Exact dimer ground states of a spin-½ chain with one dimer and a lone spin per cell

Each cell n ∈ ℤ has spins aₙ, bₙ and cₙ of length ½ (ħ = 1), in that order. With Tₙ = aₙ + bₙ,

H = D + λV, D = Σₙ 0.5 Tₙ², V = Σₙ [aₙ·Tₙ₊₁ − bₙ·Tₙ₊₁ + cₙ·Tₙ₊₁].

Singlets on these dimers have energy 0. Bracket the range −λ₋ ≤ λ ≤ λ₊ in which no state is lower.

Bounds are rounded outwards (lower ones down, upper ones up), but values after ≈ are rounded to the nearest. Percentages come from the printed bounds.

If C is a spin, or a sum of spins, outside a dimer of total spin T, and has length at most ℓ, then −r T²/2 ≤ C·T ≤ ℓ T²/2, with r = 1 for ℓ = ½ and ℓ + 1 otherwise, the triplet being the worst case. H ≥ 0 as long as each dimer's term in D pays for its terms in λV.

For λ > 0, the terms of V, grouped by dimer, obey (aₙ₋₁ + cₙ₋₁)·Tₙ − bₙ₋₁·Tₙ ≥ −(2 + 1/2) Tₙ²/2, so λ₊ ≥ 2/5. H is also the sum of the translates of

0.26 T₂² + 0.24 T₃² + λ[a₂·T₃ − 0.44 b₁·T₂ − 0.56 b₂·T₃ + 0.98 c₁·T₂ + 0.02 c₂·T₃],

which on b₁…b₃ first turns negative at |λ| = 0.44597 for total spin ½, 0.4524 for 3/2 and 0.5669 for 5/2 (and no sooner for any other), so λ₊ ≥ 0.445.

Any state with ⟨λV⟩ < 0 wins once |λ| > ⟨D⟩/|⟨V⟩|. Trial states that gained little or nothing are left out. As a product state that repeats every two cells, couple b₁ + b₂ (spin 1) with a₁ to total spin ½, pointing up, so that, for example, ⟨a₁·b₁⟩ = −1/2, ⟨bᶻ₁⟩ = 1/3 and ⟨aᶻ₁⟩ = −1/6; couple c₁ with a₂ to a singlet, so that ⟨c₁·a₂⟩ = −3/4; point c₂ down. Per cell this has ⟨D⟩ = 1/2 and ⟨V⟩ = −59/72, so λ₊ ≤ 36/59 ≈ 0.6102. The best state of a finite run, with singlets and unpolarized lone spins elsewhere, gives λ₊ ≤ 0.5824 on a₁…b₂ (total spin ½), 0.5294 on c₁…b₃ (0), 0.4980 on a₁…b₃ (0), 0.4964 on c₁…b₄ (½), 0.4919 on a₁…b₄ (½) and 0.4915 on c₁…b₅ (1). Matrix-product states of bond dimension χ give λ₊ ≤ 0.39116/0.79765 ≤ 0.4904 (χ = 16) and 0.39504/0.80640 ≤ 0.4899 (χ = 32). The shares printed above for b₁…b₃ are rounded, so its optimized bound below is higher. Sharing each term among its copies in a cluster, equally or optimally, gives these lower bounds on λ₊:

best cluster tried of each length | equal shares | optimized | short of 0.4899 by | time
a₁…b₂ | 0.291 | 0.438 | 11% | 0.02 s
c₁…b₃ | 0.351 | 0.438 | 11% | 0.02 s
b₁…b₃ | 0.390 | 0.447 | 8.8% | 0.03 s
a₁…b₃ | 0.3319 | 0.463 | 5.5% | 0.04 s
c₁…b₄ | 0.390 | 0.466 | 4.9% | 0.08 s
b₁…b₄ | 0.418 | 0.468 | 4.5% | 0.2 s
a₁…b₄ | 0.368 | 0.474 | 3.2% | 1 s
c₁…b₅ | 0.414 | 0.475 | 3.0% | 5 s

So 0.475 ≤ λ₊ ≤ 0.4899. The lower bound comes from the row c₁…b₅, and the upper from the state with χ = 32, by separate certificates that are not printed.

For λ < 0, the terms of −V, grouped by dimer, obey bₙ₋₁·Tₙ − (aₙ₋₁ + cₙ₋₁)·Tₙ ≥ −(1 + 1) Tₙ²/2, so λ₋ ≥ 1/2. H is also the sum of the translates of

0.18 T₂² + 0.32 T₃² + λ[a₂·T₃ − 0.42 b₁·T₂ − 0.58 b₂·T₃ + 0.5 c₁·T₂ + 0.5 c₂·T₃],

which on b₁…b₃ first turns negative at |λ| = 0.5707 for total spin ½, 0.5638 for 3/2, 0.6071 for 5/2 and 2.0000 for 7/2, so λ₋ ≥ 0.563.

As a product state that repeats every two cells, couple a₁ + b₂ (spin 1) with b₁ to total spin ½, pointing up, so that, for example, ⟨a₁·b₁⟩ = −1/2, ⟨aᶻ₁⟩ = 1/3 and ⟨bᶻ₁⟩ = −1/6; point c₁, a₂, c₂ up. Per cell this has ⟨D⟩ = 7/12 and ⟨V⟩ = 55/72, so λ₋ ≤ 42/55 ≈ 0.7636. Finite runs give λ₋ ≤ 0.7415 on a₁…b₂ (total spin 3/2), 0.7032 on c₁…b₃ (2), 0.6416 on a₁…b₃ (2), 0.6374 on c₁…b₄ (5/2), 0.6245 on a₁…b₄ (5/2) and 0.6230 on c₁…b₅ (3). Matrix-product states give λ₋ ≤ 0.44968/0.73234 ≤ 0.6141 (χ = 8) and 0.42662/0.69938 ≤ 0.61 (χ = 16). The shares printed above for b₁…b₃ are rounded, so its optimized bound below is higher. Clusters give these lower bounds on λ₋:

best cluster tried of each length | equal shares | optimized | short of 0.61 by | time
a₁…b₂ | 0.370 | 0.540 | 11% | 0.02 s
c₁…b₃ | 0.416 | 0.547 | 10% | 0.04 s
b₁…b₃ | 0.517 | 0.565 | 7.4% | 0.03 s
a₁…b₃ | 0.427 | 0.574 | 5.9% | 0.07 s
c₁…b₄ | 0.468 | 0.578 | 5.2% | 0.1 s
b₁…b₄ | 0.550 | 0.583 | 4.4% | 0.2 s
a₁…b₄ | 0.468 | 0.587 | 3.8% | 0.6 s
c₁…b₅ | 0.501 | 0.590 | 3.3% | 5 s

So 0.59 ≤ λ₋ ≤ 0.61. The lower bound comes from the row c₁…b₅, and the upper from the state with χ = 16, by separate certificates that are not printed.